First stop band for sound in a laminate of two layers

Longitudinal waves cross an infinite laminate of period 1, obeying −(p u′)′ = λ w u with λ = (2πν)². Its layers have thicknesses d = 0.1 and 0.9, moduli p = 4 and 5, and densities w = 8 and 1.5. Bound the frequencies ν₁ and ν₂ at the edges of the first gap.

Bounds are rounded outwards (lower ones down, upper ones up). Percentages come from the printed numbers, and those after “at least” are rounded down.

The edges are the two lowest antiperiodic eigenvalues λⱼ = 1/xⱼ, and by Hadamard's theorem the period's transfer matrix has (2 + tr T)/4 = Π(1 − λxⱼ). A layer with r = d/p, m = wd and φ² = λrm multiplies (u, pu′) by [[cos φ, r sin φ/φ], [−λm sin φ/φ, cos φ]]. The running product T is a power series with exact rational coefficients, shown here cut short and rounded:

through layer | r | m | T₁₁ | T₁₂ | T₂₁ | T₂₂
1 | 0.025 | 0.8 | 1 − 0.01λ + 1.6667×10⁻⁵λ² | 0.025 − 8.3333×10⁻⁵λ | −0.8λ + 0.0026667λ² | 1 − 0.01λ + 1.6667×10⁻⁵λ²
2 | 0.18 | 1.35 | 1 − 0.2755λ + 0.010004λ² | 0.205 − 0.012211λ | −2.15λ + 0.16804λ² | 1 − 0.16525λ + 0.0051714λ²

The full, unrounded product has
(2 + tr T)/4 ≈ 1 − 0.1101875 λ + 0.003793865 λ² − 5.129822×10⁻⁵ λ³ + 3.695362×10⁻⁷ λ⁴ − 1.653581×10⁻⁹ λ⁵ + …

The xⱼ are the Green's operator's eigenvalues, all positive, and Newton's identities give its traces sₙ = Σ xⱼⁿ:
s₁ = Σr Σm/4 = 0.205×2.15/4 = 0.1101875
s₂ ≈ 0.1101875 s₁ − 0.003793865 × 2 ≈ 0.004553555
s₃ ≈ 0.1101875 s₂ − 0.003793865 s₁ + 5.129822×10⁻⁵ × 3 ≈ 0.0002376030
s₄ ≈ 0.1101875 s₃ − 0.003793865 s₂ + 5.129822×10⁻⁵ s₁ − 3.695362×10⁻⁷ × 4 ≈ 1.307959×10⁻⁵
s₅ ≈ 0.1101875 s₄ − 0.003793865 s₃ + 5.129822×10⁻⁵ s₂ − 3.695362×10⁻⁷ s₁ + 1.653581×10⁻⁹ × 5 ≈ 7.409125×10⁻⁷

Since x₁ ≤ s₁, ν₁ ≥ 0.479 (Lyapunov, Krein). The ratio sₙ/sₙ₋₁ bounds x₁ from below, being a weighted mean of the xⱼ. Likewise the roots of (s₃ − xs₂)(s₅ − xs₄) = (s₄ − xs₃)² are Ritz values, and bound x₁ and x₂ from below. From these s₂ to s₅, x² − 0.0857227x + 0.00160059 ≈ 0, so x₁ ≥ 0.058240 and x₂ ≥ 0.0274. Each leaves less of s₅ for the other: x₁⁵ + x₂⁵ ≤ s₅, with x₂ ≤ x₁, gives x₁ ≤ 0.059174 and x₂ ≤ 0.0372. The exact traces confirm all four. Without rounding, in terms of ν = 1/(2π√x), and ending at other traces, against a true gap of about 0.2301 (uncertified, from the roots of 2 + tr T):

last trace | ν₁ | ν₂ | share of the gap proved
1 | ≥ 0.479 | ≥ 0.678 | none
2 | [0.612, 0.783] | ≥ 0.728 | none
3 | [0.639, 0.697] | ≥ 0.744 | 20.4%
4 | [0.649, 0.675] | [0.767, 1.575] | 40.0%
5 | [0.6542, 0.6595] | [0.825, 0.961] | 71.9%
6 | [0.65587, 0.65637] | [0.872, 0.896] | 93.7%
7 | [0.656040, 0.656081] | [0.8839, 0.8876] | 99.0%
8 | [0.6560542, 0.6560575] | [0.88581, 0.88636] | 99.8%
9 | [0.6560553, 0.6560556] | [0.886103, 0.886184] | 99.98%

Nine traces take 23 ms and forbid 0.6560556 < ν < 0.886103, a band 30% as wide as its central frequency. By their upper bounds, the two edges supply at least 53% and 29% of s₁, and 85% and 14% of s₃. The travel time is Σ√(rm) ≈ 0.1414 + 0.4930, so Bragg's condition gives ν ≈ 0.788, inside the gap.